The fifth electron miniband of a CdTe/CdMgTe superlattice with ten layers in 21.5 nm

At zero in-plane momentum, an electron's envelope u(z) has H = −(d/dz) p (d/dz) + V, with p = (38.1/m) meV nm² for a relative mass m. These model layers repeat without end:

layer | material | d (nm) | V (meV) | m
1 | Cd0.7Mg0.3Te | 1 | 360 | 0.12
2 | CdTe | 2.5 | 0 | 0.1
3 | Cd0.7Mg0.3Te | 2 | 360 | 0.12
4 | Cd0.9Mg0.1Te | 2.5 | 120 | 0.11
5 | Cd0.7Mg0.3Te | 2.5 | 360 | 0.12
6 | Cd0.9Mg0.1Te | 2 | 120 | 0.11
7 | Cd0.7Mg0.3Te | 2 | 360 | 0.12
8 | CdTe | 2.5 | 0 | 0.1
9 | Cd0.7Mg0.3Te | 2 | 360 | 0.12
10 | CdTe | 2.5 | 0 | 0.1

Enclose miniband 5 for all Bloch vectors, in meV.

All bounds are rounded outwards (lower ones down, upper ones up). Widths, gaps and percentages come from the printed bounds.

A free (Neumann) cut lets u jump, so it can only lower the levels. A hard (Dirichlet) one forces u = 0, and can only raise them. Neither leaves any dependence on the Bloch vector. Cutting all ten interfaces leaves boxes with levels V + p(jπ/d)², from j = 0 if free and j = 1 if hard. Here p ≈ 317.5, 381.0, 317.5, 346.364, 317.5, 346.364, 317.5, 381.0, 317.5, 381.0 and pπ²/d² ≈ 3134, 601.7, 783.4, 547.0, 501.4, 854.6, 783.4, 601.7, 783.4, 601.7. Rounded outwards, the free levels start 0, 0, 0, 120, 120, 360 and the hard ones 602, 602, 602, 667, 862, 975.

Cutting through the middles of layers 1, 3, 5, 7 and 9 leaves five wells.

between layers | lowest free levels ≥ | lowest hard levels ≤
1 and 3 | 106.4, 461.6 | 243.4, 971.3
3 and 5 | 213.9, 453.8 | 296.8, 805.2
5 and 7 | 230.5, 505.8 | 344.4, 977.0
7 and 9 | 125.1, 444.1 | 206.0, 817.0
9 and 1 | 106.4, 461.6 | 243.4, 971.3

Sorted, these put miniband 5 in [230.5, 344.4] and miniband 6 above 444.1, which proves a gap between them.

Each level is certified by a count. A layer's solution with end values u and w gives ⟨H − E⟩ = a(u² + w²) − 2buw, where q = √(|E − V|/p), a = pq cot qd and b = pq/sin qd (hyperbolic if E < V). Adding these forms gives an exact Schur complement, a cyclic matrix in which neighbouring interfaces couple by −b (the last by +b if u is antiperiodic). So the levels below E number Σ ⌊qd/π⌋, over layers with E > V, plus that matrix's negative pivots (Wittrick–Williams).

By Floquet theory the bottom of miniband 5 is the fifth periodic level. At E = 290.4, with p and q unrounded in the later columns:

layer | E − V | q | qd | a | b
1 | −69.6 | 0.4682 | 0.468 | 340.37 | 306.19
2 | 290.4 | 0.8730 | 2.183 | −233.38 | 406.34
3 | −69.6 | 0.4682 | 0.936 | 202.65 | 137.72
4 | 170.4 | 0.7014 | 1.754 | −44.89 | 247.05
5 | −69.6 | 0.4682 | 1.171 | 180.31 | 102.05
6 | 170.4 | 0.7014 | 1.403 | 41.20 | 246.41
7 | −69.6 | 0.4682 | 0.936 | 202.65 | 137.72
8 | 290.4 | 0.8730 | 2.183 | −233.38 | 406.34
9 | −69.6 | 0.4682 | 0.936 | 202.65 | 137.72
10 | 290.4 | 0.8730 | 2.183 | −233.38 | 406.34

From the interface before layer 1, the diagonal is 106.99, 106.99, −30.73, 157.76, 135.42, 221.51, 243.85, −30.73, −30.73, −30.73 and the corner entry −406.34. These rounded entries have pivots 107, −769, 184, 54.6, −982, 232, −17.7, 1039, −190, 27.8, of the same signs as the exact ones, so the count is 0 + 4 = 4 and the bottom is above 290.4.

The top of miniband 5 is the fifth antiperiodic level. At E = 295.1:

layer | E − V | q | qd | a | b
1 | −64.9 | 0.4521 | 0.452 | 338.84 | 306.94
2 | 295.1 | 0.8801 | 2.200 | −244.17 | 414.79
3 | −64.9 | 0.4521 | 0.904 | 199.83 | 139.02
4 | 175.1 | 0.7110 | 1.778 | −51.65 | 251.63
5 | −64.9 | 0.4521 | 1.130 | 176.97 | 103.51
6 | 175.1 | 0.7110 | 1.422 | 36.91 | 249.02
7 | −64.9 | 0.4521 | 0.904 | 199.83 | 139.02
8 | 295.1 | 0.8801 | 2.200 | −244.17 | 414.79
9 | −64.9 | 0.4521 | 0.904 | 199.83 | 139.02
10 | 295.1 | 0.8801 | 2.200 | −244.17 | 414.79

From the interface before layer 1, the diagonal is 94.67, 94.67, −44.34, 148.18, 125.32, 213.88, 236.74, −44.34, −44.34, −44.34 and the corner entry 414.79. These rounded entries have pivots 94.7, −900, 147, 16.5, −3722, 217, −49.3, 347, −540, −6.7, of the same signs as the exact ones, so the count is 0 + 5 = 5 and the top is below 295.1.

Bisecting on the same count gives the levels for each choice of cut:

cut at | bottom ≥ | top ≤ | excess over the last row's width | time
every interface | 120 | 862 | 1.6×10⁴% | –
every barrier | 230.5 | 344.4 | 2365% | 0.5 s
middle of layer 1 only | 290.13 | 295.48 | 16% | 78 ms on average
middle of layer 2 only | 250 | 463 | 4510% | –
middle of layer 3 only | 284.9 | 301.6 | 261% | –
middle of layer 4 only | 267 | 464 | 4164% | –
middle of layer 5 only | 259.8 | 305.4 | 887% | –
middle of layer 6 only | 287 | 464 | 3731% | –
middle of layer 7 only | 270.5 | 316.7 | 900% | –
middle of layer 8 only | 250 | 463 | 4510% | –
middle of layer 9 only | 289.30 | 295.78 | 40% | –
middle of layer 10 only | 256 | 462 | 4359% | –
no cut | 290.46 | 295.08 | – | 77 ms

The free cut in layer 5 loses about 31 at the bottom. Adding γu² just after it and subtracting γu² just before it changes nothing in the uncut crystal, but makes the bound 284.55 at γ = 310, 290.46 at γ = 610 and 282.95 at γ = 1200 meV nm. These γ are chosen from the uncut crystal's edge state, as about half, once and twice its p(du/dz)/u ≈ 610 there.

With no cut, the bottom is also at most 290.47 and the top at least 295.07, so the width lies in [4.60, 4.62]. Miniband 4 ends in [250.78, 250.79], so the gap below lies in [39.67, 39.69]. Miniband 6 starts in [463.43, 463.44], so the gap above lies in [168.35, 168.37].